The lowest [3,1]D° level of four electrons on a many-valley donor of charge 6, by projecting the repulsion

In an isotropic effective-mass model, four electrons with spin and valley labels are bound to a fixed charge Z = 6. In the continuum and in effective hartree, H = Σᵢ(pᵢ²/2 − 6/rᵢ) + Σᵢ<ⱼ 1/rᵢⱼ. The sector [3,1]D° has an orbital function of Young symmetry [3,1] (three electrons can share an orbital, but not four), L = 2 and odd parity, with multiplets at E₁ ≤ E₂ ≤ …. Enclose E₁.

Bounds and ranges are rounded outwards (lower ends down, upper ends up), with the blocks' levels rounded down. The shares kept and each step's gap come from the printed numbers.

Without repulsion the orbitals lie at −18/n², and [3,1]D° begins with 1s²2p3d (two levels) at −42.5. So E₁ ≥ −42.5. As Z → ∞ the lowest level becomes 1s²2p3d. The hydrogenic Slater integrals of 1s²2p3d, in units of Z, are F⁰ = 5/8 for 1s²; F⁰ = 59/243, G¹ = 112/2187 for 1s2p; F⁰ = 1819/16384, G² = 81/65536 for 1s3d; F⁰ = 207677/1953125, F² = 14502/390625, G¹ = 0.03737, G³ = 0.02180 for 2p3d.

For a projector P on pair functions, Cauchy–Schwarz gives 1/r₁₂ ≥ P(P r₁₂ P)⁻¹P (Bazley). With a single function this replaces ⟨1/r₁₂⟩ by 1/⟨r₁₂⟩. At Z = 6 the six pairs of 1s²2p3d [3,1]D° are:
pair | number | ⟨1/r₁₂⟩ | ⟨r₁₂⟩ | share kept
1s² [2]S | 1 | F⁰ = 3.750 | 0.3646 | 73%
1s2p [1,1]P° | 1.4850 | F⁰ − G¹/3 = 1.354 | 0.8969 | 82%
1s2p [2]P° | 0.5150 | F⁰ + G¹/3 = 1.559 | 0.8514 | 75%
1s3d [1,1]D | 0.2721 | F⁰ − G²/5 = 0.6647 | 1.769 | 85%
1s3d [2]D | 1.7279 | F⁰ + G²/5 = 0.6676 | 1.768 | 85%
2p3d [1,1]D° | 0.2429 | F⁰ − F²/5 + G¹/5 − 3G³/35 = 0.6271 | 1.885 | 85%
2p3d [2]D° | 0.7571 | F⁰ − F²/5 − G¹/5 + 3G³/35 = 0.5598 | 2.025 | 88%
Summed over pairs, that keeps 6.64 of a repulsion of 8.47.

Let P cover all pairs from 1s, 2p, 3d, so that an electron outside this set feels no repulsion. Lower all omitted orbitals of each l to the first of them, written for instance ≥4d (Fox). This comparison Hamiltonian splits into blocks. The inner block, with all four in the set, has 17 states, starting at −35.847. The others have infinitely degenerate levels. Here are the lowest few, one for each symmetry of the core, which is named by its largest component:
1s²2p [2,1]P° + ≥4d: −35.483 − 18/16 ≥ −36.608
1s²2p [3]P° + ≥4d: −35.393 − 18/16 ≥ −36.518
1s² [2]S + ≥3p, ≥4d: −33.248 − 18/9 − 18/16 ≥ −36.373
1s²3d [2,1]D + ≥3p: −34.116 − 18/9 ≥ −36.116
The first undercuts −35.847, so E₁ ≥ −36.608.

Next we add hydrogenic shells or compact orbitals r^(l+j) exp(−12r), j = 0, 1, …, whose one-electron levels are also replaced by lower bounds. Compact (1,1) means one s and one p in all. At each step E₁ lies above the lesser of the two block columns, and below full CI in the same orbitals, all verified in interval arithmetic. Gaps are relative to 7.506, the best CI energy's rise above −42.5, and times leave out the integrals and the other moves.
step | added | states | inner block's lowest level | lowest other block | CI | gap | seconds | other moves tried, and their gaps
1 | 1s, 2p, 3d | 17 | −35.847 | [2,1]P° + ≥4d at −36.608 | −34.027 | 34% | 0.1 | –
2 | 3p, 4d–5d | 512 | −35.995 | [2,1]P° + ≥6d at −35.957 | −34.792 | 16% | 0.2 | compact (1,1): 26%
3 | compact (1,1) | 1134 | −35.432 | [2,1]P° + ≥6d at −35.394 | −34.863 | 7.6% | 0.2 | 4p, 6d: 16%
4 | compact (2,2,1) | 3736 | −35.227 | [2,1]P° + ≥6d at −35.187 | −34.942 | 3.8% | 0.6 | 4p, 6d: 7.3%
5 | compact (3,3,2,1) | 13598 | −35.147 | [2,1]P° + ≥6d at −35.106 | −34.977 | 2.3% | 2.2 | 4p, 6d: 3.5%; 4f: 3.7%
6 | compact (5,4,3,2) | 39048 | −35.108 | [2,1]P° + ≥6d at −35.067 | −34.994 | 1.5% | 21 | 4p, 6d: 2.1%; 4f: 2.2%
Step 2 moves the limiting block's ≥4d to ≥6d, worth 18(1/16 − 1/36) = 0.625, and the bound, now set by the inner block, gains 0.613. Thus −35.108 ≤ E₁ ≤ −34.994, from step 6.

These diagnostics are uncertified, and use unrounded values. The last CI state's repulsion of 6.46 comes mainly from the pair symmetries below. The fourth column is the share that the projection misses in each step's own CI state. The last is how far the lowest inner level, whichever state that then is, falls if this symmetry's repulsion is dropped.
symmetry | pairs | repulsion | missed at steps 1–6 | fall
[2]S | 1.00 | 3.43 | 27%, 26%, 6.4%, 3.0%, 2.1%, 1.7% | 3.52
[1,1]P° | 1.48 | 1.44 | 18%, 6.4%, 4.1%, 2.0%, 0.89%, 0.38% | 1.65
[2]D | 1.71 | 0.617 | 15%, 0.80%, 0.75%, 0.67%, 0.56%, 0.48% | 0.946
[2]P° | 0.52 | 0.547 | 24%, 9.9%, 6.0%, 2.9%, 1.4%, 0.93% | 2.38
[2]D° | 0.77 | 0.244 | 12%, 2.9%, 2.8%, 2.8%, 2.7%, 2.6% | 0.328
[1,1]D | 0.29 | 0.109 | 15%, 1.1%, 1.0%, 0.90%, 0.73%, 0.58% | 0.610
In all 0.081 is missed, 71% of it in [2]S pairs, against a last gap of 0.114. Traces aside, the CI state (in brackets, the inner block's) has 1.999 (1.999) s, 1.001 (1.001) p and 1.000 (1.000) d electrons, and in unscreened orbitals it includes 42% (47%) 1s²2p3d, 39% (37%) 1s²2p4d, 9.6% (7.7%) 1s²3p3d and 7.2% (4.9%) 1s²3p4d.

A core with L = 0 and even parity can't couple with a free electron to D°. The [3,1]D° continuum starts at the lowest [2,1]P° level of three electrons, which a separate calculation puts in [−34.49, −34.48]. So E₁ is bound by 0.50 to 0.63. With the inner block's next level in place of its lowest, the best step gives only E₂ ≥ −35.067, which proves no gap above E₁.

Beyond first order, Δ = E₁ + (85/72)Z² − 1.41247Z lies in [−1.083, −0.968]. Projection and CI at other charges give:
Z = 4 (1s, 2p–4p, 3d–7d, 4f + 14 compact): E₁ in [−14.345, −14.237], Δ in [−1.106, −0.997]
Z = 10 (1s, 2p–3p, 3d–5d + 14 compact): E₁ in [−105.124, −104.858], Δ in [−1.194, −0.927]